Where the heavier nuclei go in HeH₅⁶⁺ as a piece of the body-centred cubic lattice

Sites 1–6 are fixed at (0,0,3), (0,2,1), (1,1,0), (1,1,2), (2,0,1) and (2,2,3), in units of 1.8/√3. Arrangement I has He on 1; II has He on 2; III has He on 3; IV has He on 4. The other sites hold protons. An electron in ℝ³ has H = −½Δ − Σ Zᵢ/rᵢ in atomic units, Zᵢ being the 6 charges and rᵢ its distances to them. How do I, II, III and IV rank by the ground energy E, and by E + U with the nuclear repulsion U?

Bounds are rounded outwards (lower ones down, upper ones up). Differences and the percentage come from the printed bounds.

First, each one's point group, its repulsion, and the upper bound from an atomic orbital exp(−Zᵢrᵢ) on the best site:
I (Cs): U = 7/1.8 + 1/√4.32 + 9/√8.64 + 3/√11.88 is in [8.30226, 8.30227]. Site 1 feels the potential 1/1.8 + 3/2.94 + 1/3.45 ≈ 1.87, and gives E ≤ −3.86.
II (Cs): U = 8/1.8 + 1/√4.32 + 9/√8.64 + 2/√11.88 is in [8.56769, 8.56770]. Site 2 feels the potential 2/1.8 + 3/2.94 ≈ 2.13, and gives E ≤ −4.12.
III (C₂v): U = 8/1.8 + 2/√4.32 + 6/√8.64 + 4/√11.88 is in [8.60845, 8.60846]. Site 3 feels the potential 2/1.8 + 1/2.08 + 2/3.45 ≈ 2.17, and gives E ≤ −4.16.
IV (C₂v): U = 10/1.8 + 2/√4.32 + 6/√8.64 + 2/√11.88 is in [9.13930, 9.13931]. Site 4 feels the potential 4/1.8 + 1/2.08 ≈ 2.70, and gives E ≤ −4.69.

By Lieb's monotonicity theorem, E can't fall if none of the 15 distances shrinks. No matching of equal nuclei does that for any two of I, II, III and IV.

Write E = −k²/2. Relative to −½Δ + k²/2, each k/rᵢ has the eigenvalue 1/n on the nth shell of Sturmians (hydrogen orbitals with exponent k) about its site. Raising these to 1/(N+1) past shell N can only strengthen the attraction, and dropping them only weaken it, so finite matrices enclose E (Birman–Schwinger). The table has these enclosures, and how many of the 6 pairs they order.
N | I | II | III | IV | by E | by E+U | time
2 | [−6.73, −2.40] | [−6.73, −2.59] | [−6.73, −2.63] | [−6.74, −2.81] | 0 | 0 | 80 ms
4 | [−4.64, −3.52] | [−4.76, −3.70] | [−4.80, −3.71] | [−5.00, −4.20] | 0 | 0 | 0.1 s
6 | [−4.17, −3.83] | [−4.39, −4.07] | [−4.43, −4.06] | [−4.80, −4.59] | 3 | 0 | 0.2 s
8 | [−4.07, −3.90] | [−4.31, −4.16] | [−4.34, −4.17] | [−4.752, −4.656] | 5 | 0 | 0.6 s
10 | [−4.032, −3.943] | [−4.277, −4.197] | [−4.308, −4.220] | [−4.734, −4.681] | 5 | 3 | 2.4 s

N = 10 leaves open II/III in E, and I/II, I/III, II/III in E + U. The ground state is invariant under its point group, and the same shells give a floor ρ under the second invariant level. So an invariant Gaussian trial function with variance σ² has Temple's E ≥ ⟨H⟩ − σ²/(ρ − ⟨H⟩).
I: 441 functions (24 s) give E ≤ ⟨H⟩ ≤ −3.993929 and σ² ≤ 9.21×10⁻⁵; with ρ = −3.51, E(I) ≥ −3.993929 − 9.21×10⁻⁵/0.483929 ≥ −3.99412.
II: 441 functions (22 s) give E ≤ ⟨H⟩ ≤ −4.244072 and σ² ≤ 0.000110; with ρ = −3.48, E(II) ≥ −4.244072 − 0.000110/0.764072 ≥ −4.24422.
III: 284 functions (17 s) give E ≤ ⟨H⟩ ≤ −4.273155 and σ² ≤ 0.000114; with ρ = −3.49, E(III) ≥ −4.273155 − 0.000114/0.783155 ≥ −4.27331.

With the best bounds above, the differences in E are III − IV in [0.416, 0.461], II − III in [0.02893, 0.02924] and I − II in [0.24995, 0.25030]. So IV < III < II < I. The widest enclosure is 6.3% of the least difference between IV and I, 0.69588. The differences in E + U are II − I in [0.01512, 0.01549], III − II in [0.01151, 0.01184] and IV − III in [0.069, 0.115]. So I < II < III < IV.